Forces and potentials from energy bounds for ¹Σ⁺ and ³Σ⁺ in FC¹³⁺ at R = 1 bohr

Two electrons move in the continuum around fixed nuclei: F and C are a distance R apart, where R = 1. In atomic units Ĥ = h₁ + h₂ + 1/r₁₂, with h = −∇²/2 − 9/r_F − 6/r_C. Energies omit the nuclear repulsion, 54/1 = 54. The point group is C∞v, of whose rotations about the z axis only multiples of 45° are used to sort the states. In each of the sectors ¹Σ⁺ (totally symmetric) and ³Σ⁺, the levels are E₀ ≤ E₁ ≤ …, with each multiplet counted once. What does an enclosure of E₀ prove about the exact state?

Bounds are rounded outwards (lower ones and ρ down, upper ones up), and the factor 2λ + 2c − s is rounded up. Relative widths come from the printed numbers.

Certified lower bounds on the levels of h include −46.570 (1σ), −27.191 (2σ), −17.456 (3σ) and −14.639 (4σ). Their sums bound the levels of Ĥ, as the repulsion is positive. Bazley's projection, 1/r₁₂ ≥ (Q r₁₂ Q)⁻¹ with Q spanned by the pairs of 39 orbitals, restores part of it:

sector | some low configurations without repulsion | Bazley's E₀ ≥ | Bazley's E₁ ≥
¹Σ⁺ | (1σ)² −93.140, 1σ 2σ −73.761, 1σ 3σ −64.026 | −88.252 | −72.710
³Σ⁺ | 1σ 2σ −73.761, 1σ 3σ −64.026, 1σ 4σ −61.209 | −72.716 | −62.210

A normalized ψ of K correlated Gaussians has λ = ⟨Ĥ⟩ and r = (Ĥ − λ)ψ. Even with half its kinetic energy, h is certified to stay above −98. So with T the electrons' kinetic energy and any s > 0, Ĥ + c ≥ (T + s)/2 for c = 196 + s/2. Given ρ ≤ E₁ and μ ≥ ⟨r|(Ĥ + c)⁻¹|r⟩, the weighted Temple inequality bounds λ − E₀ by ε = μ(ρ + c)/(ρ − λ). Where Bazley's bound on E₀ is closer, ε is the distance to that. The part χ of ψ orthogonal to the exact state lies above ρ and has ⟨χ|Ĥ − E₀|χ⟩ ≤ ε, so ‖χ‖² ≤ b = ε/(ρ − λ) and ⟨χ|T|χ⟩ ≤ τ = 2ε + (2λ + 2c − s)b. By hydrogen's inequality ⟨χ|1/r|χ⟩ ≤ ‖χ‖‖∇χ‖, its 1/r₁₂ is at most √(bτ), and its Σ1/r over both electrons twice that. For an operator A ≥ 0, √⟨A⟩ obeys the triangle inequality, so the exact mean lies between the two values (√⟨ψ|A|ψ⟩ ± √⟨χ|A|χ⟩)², once the larger is divided by 1 − b. Each step is rounded outwards, with μ covering the rounding of λ, and each ± has one more unit in its last digit for the rounding of the root before it.

¹Σ⁺ has ρ = −72.71, s = 50 and c = 221. Some smaller bases give:

K | λ | μ | ε | b | τ | √(T in ψ) ± √τ | exact T
16 | −87.5604 | 0.00817 | 0.0816 | 0.00550 | 1.36 | 8.68 ± 1.18 | [56, 98]
32 | −87.56368 | 0.000849 | 0.00848 | 0.000571 | 0.141 | 8.685 ± 0.377 | [69, 83]
64 | −87.564012 | 4.48×10⁻⁵ | 0.000448 | 3.02×10⁻⁵ | 0.00745 | 8.6847 ± 0.0865 | [73.9, 77.0]

At K = 128 (11 s), λ = −87.5640272 and μ = 5.21×10⁻⁶. Rounding up, ε = 0.0000521, b = 0.0000521/14.8540272 = 3.51×10⁻⁶, τ = 2·0.0000521 + 216.88·3.51×10⁻⁶ = 0.000866 and √(bτ) = 5.52×10⁻⁵.

A | mean in ψ | its root ± √(bound in χ) | exact mean | relative width
T | 75.42344 | 8.6847 ± 0.0296 | [74.9, 76.0] | 1.5%
1/r₁₂ | 5.305964 | 2.30347 ± 0.00744 | [5.271, 5.341] | 1.3%
Σ1/r_F | 17.35846 | 4.1663 ± 0.0107 | [17.26, 17.45] | 1.1%
Σ1/r_C | 2.01122 | 1.4182 ± 0.0107 | [1.981, 2.042] | 3.0%

³Σ⁺ has ρ = −62.21, s = 50 and c = 221. Some smaller bases give:

K | λ | μ | ε | b | τ | √(T in ψ) ± √τ | exact T
32 | −72.6334 | 0.00592 | 0.0826 | 0.00793 | 2.13 | 7.63 ± 1.47 | [37, 84]
64 | −72.63600 | 0.000430 | 0.00655 | 0.000629 | 0.169 | 7.628 ± 0.413 | [52, 65]
128 | −72.636169 | 2.67×10⁻⁵ | 0.000407 | 3.91×10⁻⁵ | 0.0105 | 7.628 ± 0.104 | [56.6, 59.8]

At K = 256 (33 s), λ = −72.6361771 and μ = 6.45×10⁻⁶. Rounding up, ε = 0.0000983, b = 0.0000983/10.4261771 = 9.43×10⁻⁶, τ = 2·0.0000983 + 246.73·9.43×10⁻⁶ = 0.00253 and √(bτ) = 0.000155.

A | mean in ψ | its root ± √(bound in χ) | exact mean | relative width
T | 58.18912 | 7.6282 ± 0.0504 | [57.4, 59.0] | 2.7%
1/r₁₂ | 1.04208 | 1.0208 ± 0.0126 | [1.016, 1.068] | 5.0%
Σ1/r_F | 10.04150 | 3.1688 ± 0.0178 | [9.92, 10.16] | 2.4%
Σ1/r_C | 6.91565 | 2.6298 ± 0.0178 | [6.82, 7.01] | 2.7%

The total energy E is E₀ ∈ [λ − ε, λ] plus the centres' own 54. The virial theorem gives the force on a uniform stretch, −R dE/dR = E + ⟨T⟩:

state | E | E + ⟨T⟩ | dE/dR | the frame tends to
¹Σ⁺ | [−33.5641, −33.5640] | [41.3359, 42.4360] | [−42.5, −41.3] | expand
³Σ⁺ | [−18.6363, −18.6361] | [38.7637, 40.3639] | [−40.4, −38.7] | expand

The exact means are ordered as follows.
T: ³Σ⁺ < ¹Σ⁺
1/r₁₂: ³Σ⁺ < ¹Σ⁺
Σ1/r_F: ³Σ⁺ < ¹Σ⁺
Σ1/r_C: ¹Σ⁺ < ³Σ⁺